Weighted Anderson clusters for the spin-3/2 Heisenberg chain with three-site exchange

Each site n ∈ ℤ has a spin Sₙ of length 3/2 (ħ = 1), and

H = Σₙ [Sₙ·Sₙ₊₁ − 0.1 {Sₙ·Sₙ₊₁, Sₙ₊₁·Sₙ₊₂}],

where braces are an anticommutator. Bound the ground-state energy per site, e, by sharing each coupling among its copies in a finite cluster, equally and then optimally.

Gaps come from the printed, rounded bounds.

If the translates of K add up to H, then e is at least K's lowest level. All bounds are verified and rounded outwards. On S₁S₂S₃, equal shares give

K = (1/2) (S₁·S₂ + S₂·S₃) − (1/10) {S₁·S₂, S₂·S₃}.

For total spin 3/2, with S₁ + S₂ of length 0, 1, 2 or 3, the matrix is [[−15/8, 23√3/16, 0, 0], [23√3/16, −19/10, 17√15/50, 0], [0, 17√15/50, −27/20, 21√35/400], [0, 0, 21√35/400, 39/40]]. The sectors of K begin at −3.1125 for total spin ½ (2 multiplets), −4.6562 for 3/2 (4), −2.102 for 5/2 (3), 0.3375 for 7/2 (2) and 1.2375 for 9/2 (1). So e ≥ −4.657.

On S₁…S₅, equal shares give

K = (1/4) (S₁·S₂ + S₂·S₃ + S₃·S₄ + S₄·S₅) − (1/30) ({S₁·S₂, S₂·S₃} + {S₂·S₃, S₃·S₄} + {S₃·S₄, S₄·S₅}).

The lowest sectors of K begin at −4.095 for total spin ½ (20 multiplets), −4.4632 for 3/2 (34), −3.684 for 5/2 (36) and −2.646 for 7/2 (30). So e ≥ −4.464.

The lowest multiplet has ⟨S₁·S₂⟩ = −3.00, ⟨S₂·S₃⟩ = −2.83, ⟨S₃·S₄⟩ = −2.83 and ⟨S₄·S₅⟩ = −3.00; ⟨{S₁·S₂, S₂·S₃}⟩ = 15.75, ⟨{S₂·S₃, S₃·S₄}⟩ = 14.95 and ⟨{S₃·S₄, S₄·S₅}⟩ = 15.75. To first order, moving part of a positive coupling to a copy with a higher mean, or of a negative coupling to a copy with a lower mean, raises the level, though the joint optimum need not follow this for every copy. Optimizing and rounding gives

K = 0.15 S₁·S₂ + 0.35 S₂·S₃ + 0.35 S₃·S₄ + 0.15 S₄·S₅ − 0.04 {S₁·S₂, S₂·S₃} − 0.02 {S₂·S₃, S₃·S₄} − 0.04 {S₃·S₄, S₄·S₅}.

The lowest sectors of K begin at −4.127 for total spin ½, −4.4503 for 3/2, −3.766 for 5/2 and −2.835 for 7/2. So e ≥ −4.451. This cluster's −4.450 in the table below uses the shares before rounding.

Matrix-product states of bond dimension χ give e ≤ −4.120 (χ = 2), −4.257 (χ = 4), −4.298 (χ = 8), −4.306 (χ = 16) and −4.308 (χ = 32 to 48). The table has each cluster's lower bound with equal shares, that level's total spin, and the bound with optimized shares. A gap is the distance to −4.308 as a fraction of |e| ≈ 4.308.

cluster | states | equal shares | total spin | gap | optimized | gap | time
S₁S₂S₃ | 64 | −4.657 | 3/2 | 8.1% | −4.657 | 8.1% | 0.01 s
S₁…S₄ | 256 | −4.680 | 0 | 8.6% | −4.657 | 8.1% | 0.02 s
S₁…S₅ | 1024 | −4.464 | 3/2 | 3.6% | −4.450 | 3.3% | 0.04 s
S₁…S₆ | 4096 | −4.494 | 0 | 4.3% | −4.450 | 3.3% | 0.5 s
S₁…S₇ | 16384 | −4.411 | 3/2 | 2.4% | −4.385 | 1.8% | 0.9 s

So −4.385 ≤ e ≤ −4.308. The lower bound comes from the row S₁…S₇, by a separate certificate that is not printed. On S₁…S₆ optimizing gains 0.044. With the rest kept equal, reweighting Sₙ·Sₙ₊₁ alone recovers 99.7% of the unrounded gain; {Sₙ·Sₙ₊₁, Sₙ₊₁·Sₙ₊₂} alone, 70% (separate gains need not add up).

On S₁…S₇, the rounded shares below, listed from left to right, prove e ≥ −4.388. This cluster's −4.385 in the table above uses the shares before rounding. At the optimum, some state of the lowest level gives all copies of a term one mean. The means are uncertified.

term | copies' means at equal shares | new shares | common mean at the optimum | trial state
Sₙ·Sₙ₊₁ | −3.02, −2.83, −2.82, −2.82, −2.83, −3.02 | 0.07, 0.17, 0.26, 0.25, 0.18, 0.07 | −2.862 | −2.824
{Sₙ·Sₙ₊₁, Sₙ₊₁·Sₙ₊₂} | 15.82, 14.83, 14.79, 14.83, 15.82 | −0.02, −0.02, −0.02, −0.03, −0.01 | 15.225 | 14.844

Periodic rings have the uncertified energies per site −4.4495 for 6 sites (below [−4.385, −4.308]), −4.0078 for 7 (above) and −4.3841 for 8 (inside).

With coupling J on {Sₙ·Sₙ₊₁, Sₙ₊₁·Sₙ₊₂}, the cluster S₁…S₅ has these rounded best shares. The upper bounds use χ ≤ 16.

J | equal-share bound | shares of Sₙ·Sₙ₊₁ | {Sₙ·Sₙ₊₁, Sₙ₊₁·Sₙ₊₂} | e ≥ | e ≤
−0.05 | −3.692 | 0.25, 0.25, 0.25, 0.25 | 0, −0.05, 0 | −3.675 | −3.565
−0.15 | −5.239 | 0.15, 0.35, 0.35, 0.15 | −0.05, −0.05, −0.05 | −5.229 | −5.048
−0.2 | −6.016 | 0.125, 0.375, 0.375, 0.125 | −0.075, −0.05, −0.075 | −6.007 | −5.791
−0.3 | −7.573 | 0.1, 0.4, 0.4, 0.1 | −0.11, −0.08, −0.11 | −7.566 | −7.277